Casimir bounds for Mn₅ as a ring of 5

Sites 1, 3, 4 are Mn²⁺ (s = 5/2); sites 2, 5 are Mn³⁺ (s = 2). H = Σ J Sᵢ·Sⱼ over 5 bonds (model values, cm⁻¹):
J = 3 on 3–4
J = 2 on 1–2, 1–5, 2–3, 4–5
Bound E₀, the lowest of its 5400 energies, by splitting H into solvable pieces.

Bounds are rounded outwards (lower ones down, upper ones up). Gaps, the slack and its shares come from the printed numbers.

If H is a sum of pieces, E₀ is at least the sum of their lowest eigenvalues. S(A) sums the spins on the sites A, so S(A)² = Σ s(s+1) + 2Σ Sᵢ·Sⱼ. Two such spins of sizes a and b, coupled to c (written a ⊗ b → c), have S(A)·S(B) = [c(c+1) − a(a+1) − b(b+1)]/2. Images are under (2 5)(3 4).

Minimizing each bond, E₀ ≥ −4×2×2×(5/2 + 1) − 3×(5/2)×(5/2 + 1) = −82.25. That would need S₂·S(1,3) = −2×7 = −14, below its minimum −12.

A star is a site with some of its neighbours. A linear program shares the couplings among stars:
  1.5 S₁·S(2,5) ≥ −1.5×(5/2)×(4 + 1) = −18.75
  0.5 S₂·S(1,3) ≥ −0.5×2×(5 + 1) = −6; likewise S₅·S(1,4)
  1.5 S₃·S(2,4) ≥ −1.5×(5/2)×(9/2 + 1) = −20.625; likewise S₄·S(3,5)
Pairs in several pieces get their full J: 1.5 + 0.5 = 2 on 1–2, 2–3; 2×1.5 = 3 on 3–4 (and pairs equivalent by symmetry). So E₀ ≥ −18.75 − 2×6 − 2×20.625 = −72.

S(A)², S(B)² and S(A)·S(B) commute, so mixed pieces are solvable too, bonded or not:
  1.19 S(3,4)·S(1,2,5) + 0.595 S(3,4)² + 0.65 S(1,2,5)² is least at 1 ⊗ 1/2 → 1/2: 1.19×(−1) + 0.595×2 + 0.65×0.75 = 0.4875
  −0.49 S₁·S(3,4) + 0.615 S(3,4)² is least at 5/2 ⊗ 0 → 5/2: −0.49×0 + 0.615×0 = 0
  −0.65 S₂·S(4,5) + 0.26 S(4,5)² is least at 2 ⊗ 5/2 → 9/2: −0.65×5 + 0.26×8.75 = −0.975 [2 images]
  −0.7 S₃·S(1,5) + 0.35 S(1,5)² is least at 5/2 ⊗ 5/2 → 5: −0.7×6.25 + 0.35×8.75 = −1.3125 [2 images]
  0.29 S₃·S(2,4) + 0.08 S(2,4)² is least at 5/2 ⊗ 9/2 → 2: 0.29×(−13.75) + 0.08×24.75 = −2.0075 [2 images]
Pairs in several pieces get their full J: 1.3 + 0.7 = 2 on 1–2; 1.19 − 0.49 − 0.7 = 0 on 1–3; 1.19 + 0.52 + 0.29 = 2 on 2–3; 1.19 + 0.16 − 0.65 − 0.7 = 0 on 2–4; 1.3 − 2×0.65 = 0 on 2–5; 1.23 + 1.19 + 2×0.29 = 3 on 3–4 (and pairs equivalent by symmetry). Subtract the squares' s(s+1) terms, 4.45×8.75 + 2.68×6 = 55.0175. So E₀ ≥ 0.4875 − 2×0.975 − 2×1.3125 − 2×2.0075 − 55.0175 = −63.12.

Any state's mean energy bounds E₀ from above. A collinear state with 2, 4 down frustrates 1–5 and gives −18.75 − 3×10 + 10 = −38.75. In a coupled state Sᵢ acts as gᵢS(A) (projection theorem), with g = 1 at first. Joining A to B adds the energy K times the product S(A)·S(B), where K = Σ J gᵢgⱼ over the bonds between them:
  Align S(3,5) to 9/2: g = 4/9 for s = 2 and 5/9 for s = 5/2.
  S(3,5) with S₄, 9/2 ⊗ 5/2 → 2: product (6 − 24.75 − 8.75)/2 = −13.75, K = 3×(5/9) + 2×(4/9) = 23/9, energy −1265/36; g scales by (24.75 − 13.75)/6 = 11/6 and −5/6.
  S₁ with S(3,4,5), 5/2 ⊗ 2 → 5/2: product (8.75 − 8.75 − 6)/2 = −3, K = 2×(22/27) = 44/27, energy −44/9; g scales by (8.75 − 3)/8.75 = 23/35 and 12/35.
  S(1,3,4,5) with S₂, 5/2 ⊗ 2 → 1/2: product (0.75 − 8.75 − 6)/2 = −7, K = 2×(23/35) + 2×(22/63) = 634/315, energy −634/45.
So E₀ ≤ −1265/36 − 44/9 − 634/45 = −3247/60, with S = 1/2.

method | certified E₀ | relative gap to −60.539
5 bonds | ≥ −82.250 | 36%
+ 5 stars | ≥ −72.000 | 19%
8 pieces as above | ≥ −63.120 | 4.3%
SDP, ⟨O†O⟩ ≥ 0 for O linear in the spins (6 moments, <0.1 s) | ≥ −69.074 | 14%
SDP, O quadratic (37 moments, <0.1 s) | ≥ −61.233 | 1.1%
collinear | ≤ −38.750 | 36%
coupled | ≤ −54.116 | 11%
diagonalization (blocks ≤ 95, <0.1 s) | −60.540 to −60.539 | 0

Uncertified ⟨Sᵢ·Sⱼ⟩, averaged over images, in the ground state (coupled state in brackets): −4.86 (−3.52) on 1–2, −4.86 (−4.28) on 2–3, −7.21 (−7.64) on 3–4. The last split's slack, −60.539 + 63.12 = 2.581, divides among its pieces by how far their means in that state (from unrounded correlations) exceed their minima:
piece | mean | minimum | share with images
−0.7 S₃·S(1,5) + 0.35 S(1,5)² | −0.79 | −1.3125 | 40%
−0.65 S₂·S(4,5) + 0.26 S(4,5)² | −0.62 | −0.975 | 28%
−0.49 S₁·S(3,4) + 0.615 S(3,4)² | 0.61 | 0 | 24%
0.29 S₃·S(2,4) + 0.08 S(2,4)² | −1.948 | −2.0075 | 5%
1.19 S(3,4)·S(1,2,5) + 0.595 S(3,4)² + 0.65 S(1,2,5)² | 0.587 | 0.4875 | 4%
Rounding makes the shares total 101%.

Diagonalization finds S = 1/2 for the ground state. It puts other total spins, led by 3/2, above −57.650, so at least 2.889 cm⁻¹ higher.